Josephson-coupled rotors on an open ladder of three rungs

Each site has an angle θᵢ of period 2π, with Lᵢ = −i∂/∂θᵢ and θᵢⱼ = θᵢ − θⱼ. Enclose the lowest eigenvalue E₀ of
  (a) H = 2L₁² + L₂² + L₃² + 2L₄² + 2L₅² + L₆² − 16 cos θ₁₂ − 16 cos θ₁₃ − 60 cos θ₂₄ − 60 cos θ₃₄ − 16 cos θ₃₅ − 60 cos θ₄₆ − 16 cos θ₅₆
  (b) H = 3L₁² + 3L₂² + 3L₃² + 3L₄² + 3L₅² + 3L₆² − 16 cos θ₁₂ − 60 cos θ₁₃ − 60 cos θ₂₄ − 60 cos θ₃₄ − 60 cos θ₃₅ − 60 cos θ₄₆ − 16 cos θ₅₆
  (c) H = 2L₁² + 2L₂² + L₃² + L₄² + 2L₅² + 2L₆² − 8 cos θ₁₂ − 20 cos θ₁₃ − 20 cos θ₂₄ − 20 cos θ₃₄ − 20 cos θ₃₅ − 20 cos θ₄₆ − 8 cos θ₅₆
  (d) H = L₁² + L₂² + L₃² + L₄² + L₅² + L₆² − 8 cos θ₁₂ − 40 cos θ₁₃ − 40 cos θ₂₄ − 30 cos θ₃₄ − 40 cos θ₃₅ − 40 cos θ₄₆ − 8 cos θ₅₆

Bounds are rounded outwards (lower ones down, upper ones up). Percentages come from the rounded numbers as printed.

(a) For positive ψ, the least value of Hψ/ψ is a lower bound (Barta). Take ln ψ = cos θ₁₂ + cos θ₁₃ + 2 cos θ₂₄ + (3/2) cos θ₃₄ + cos θ₃₅ + 2 cos θ₄₆ + cos θ₅₆. With aᵢⱼ for its coefficients and sᵢ = Σⱼ aᵢⱼ, Lᵢ²ψ/ψ = Σⱼ aᵢⱼ cos θᵢⱼ − (Σⱼ aᵢⱼ sin θᵢⱼ)², and by Cauchy–Schwarz the square is at most sᵢΣⱼ aᵢⱼ sin²θᵢⱼ. The sites have s = 2, 3, 7/2, 11/2, 2, 3. For H = Σ CᵢLᵢ² − Σ Jᵢⱼ cos θᵢⱼ, a bond with cosine c then contributes at least −aᵢⱼ(Cᵢsᵢ + Cⱼsⱼ)(1 − c²) − [Jᵢⱼ − aᵢⱼ(Cᵢ + Cⱼ)]c:
  1–2, 5–6: −7(1 − c²) − 13c ≥ −365/28, at c = 13/14
  1–3, 3–5: −(15/2)(1 − c²) − 13c ≥ −197/15, at c = 13/15
  2–4, 4–6: −28(1 − c²) − 54c ≥ −1513/28, at c = 27/28
  3–4: −(87/4)(1 − c²) − (111/2)c ≥ −111/2, at c = 1
Adding the minima, E₀ ≥ −215.9096.

For an upper bound, take cos⁸(θ₁₂/2) cos¹⁴(θ₂₄/2) cos¹⁴(θ₃₄/2) cos⁸(θ₃₅/2) cos¹⁴(θ₄₆/2). These bonds form a tree, so their angles are independent. A power n has ⟨cos θ⟩ = n/(n + 1), and adds n²/(8n − 4) to ⟨L²⟩ at each end. A bond outside the tree has the product of these means along its path, as the sines average to 0. So ⟨H⟩ = 3·(16/15) + 3·(49/27) + 3·(49/27) + 3·(16/15) + 3·(49/27) − 16·(8/9) − 16·(8/9)·(14/15)·(14/15) − 60·(14/15) − 60·(14/15) − 16·(8/9) − 60·(14/15) − 16·(8/9)·(14/15)·(14/15) ≤ −198.4893.

Hence −215.9096 ≤ E₀ ≤ −198.4893, a gap of 38% of the trial energy's height above the classical minimum (244 − 198.4893 = 45.5107).

(b) Take ln ψ = (1/2) cos θ₁₂ + (3/2) cos θ₁₃ + (3/2) cos θ₂₄ + cos θ₃₄ + (3/2) cos θ₃₅ + (3/2) cos θ₄₆ + (1/2) cos θ₅₆. The sites have s = 2, 2, 4, 4, 2, 2. The bonds give
  1–2, 5–6: −6(1 − c²) − 13c ≥ −13, at c = 1
  1–3, 2–4, 3–5, 4–6: −27(1 − c²) − 51c ≥ −613/12, at c = 17/18
  3–4: −24(1 − c²) − 54c ≥ −54, at c = 1
Adding the minima, E₀ ≥ −853/3 ≥ −284.3334.

For an upper bound, take cos⁸(θ₁₃/2) cos⁸(θ₂₄/2) cos¹⁰(θ₃₄/2) cos⁸(θ₃₅/2) cos⁸(θ₄₆/2). So ⟨H⟩ = 6·(16/15) + 6·(16/15) + 6·(25/19) + 6·(16/15) + 6·(16/15) − 16·(8/9)·(10/11)·(8/9) − 60·(8/9) − 60·(8/9) − 60·(10/11) − 60·(8/9) − 60·(8/9) − 16·(8/9)·(10/11)·(8/9) ≤ −257.3694.

Hence −284.3334 ≤ E₀ ≤ −257.3694, a gap of 36% of the trial energy's height above the classical minimum (332 − 257.3694 = 74.6306).

(c) Take ln ψ = (1/2) cos θ₁₂ + (3/2) cos θ₁₃ + (3/2) cos θ₂₄ + cos θ₃₄ + cos θ₃₅ + cos θ₄₆ + (1/2) cos θ₅₆. The sites have s = 2, 2, 7/2, 7/2, 3/2, 3/2. The bonds give
  1–2: −4(1 − c²) − 6c ≥ −25/4, at c = 3/4
  1–3, 2–4: −(45/4)(1 − c²) − (31/2)c ≥ −1493/90, at c = 31/45
  3–4: −7(1 − c²) − 18c ≥ −18, at c = 1
  3–5, 4–6: −(13/2)(1 − c²) − 17c ≥ −17, at c = 1
  5–6: −3(1 − c²) − 6c ≥ −6, at c = 1
Adding the minima, E₀ ≥ −97.4278.

For an upper bound, take cos⁸(θ₁₃/2) cos⁸(θ₂₄/2) cos¹⁰(θ₃₄/2) cos⁸(θ₃₅/2) cos⁸(θ₄₆/2). So ⟨H⟩ = 3·(16/15) + 3·(16/15) + 2·(25/19) + 3·(16/15) + 3·(16/15) − 8·(8/9)·(10/11)·(8/9) − 20·(8/9) − 20·(8/9) − 20·(10/11) − 20·(8/9) − 20·(8/9) − 8·(8/9)·(10/11)·(8/9) ≤ −85.3540.

Hence −97.4278 ≤ E₀ ≤ −85.3540, a gap of 39% of the trial energy's height above the classical minimum (116 − 85.354 = 30.646).

(d) Take ln ψ = (1/2) cos θ₁₂ + 2 cos θ₁₃ + 2 cos θ₂₄ + (3/2) cos θ₃₄ + 2 cos θ₃₅ + 2 cos θ₄₆ + (1/2) cos θ₅₆. The sites have s = 5/2, 5/2, 11/2, 11/2, 5/2, 5/2. The bonds give
  1–2, 5–6: −(5/2)(1 − c²) − 7c ≥ −7, at c = 1
  1–3, 2–4, 3–5, 4–6: −16(1 − c²) − 36c ≥ −36, at c = 1
  3–4: −(33/2)(1 − c²) − 27c ≥ −303/11, at c = 9/11
Adding the minima, E₀ ≥ −2041/11 ≥ −185.5455.

For an upper bound, take cos¹²(θ₁₃/2) cos¹²(θ₂₄/2) cos¹²(θ₃₄/2) cos¹²(θ₃₅/2) cos¹²(θ₄₆/2). So ⟨H⟩ = 2·(36/23) + 2·(36/23) + 2·(36/23) + 2·(36/23) + 2·(36/23) − 8·(12/13)·(12/13)·(12/13) − 40·(12/13) − 40·(12/13) − 30·(12/13) − 40·(12/13) − 40·(12/13) − 8·(12/13)·(12/13)·(12/13) ≤ −172.3168.

Hence −185.5455 ≤ E₀ ≤ −172.3168, a gap of 39% of the trial energy's height above the classical minimum (206 − 172.3168 = 33.6832).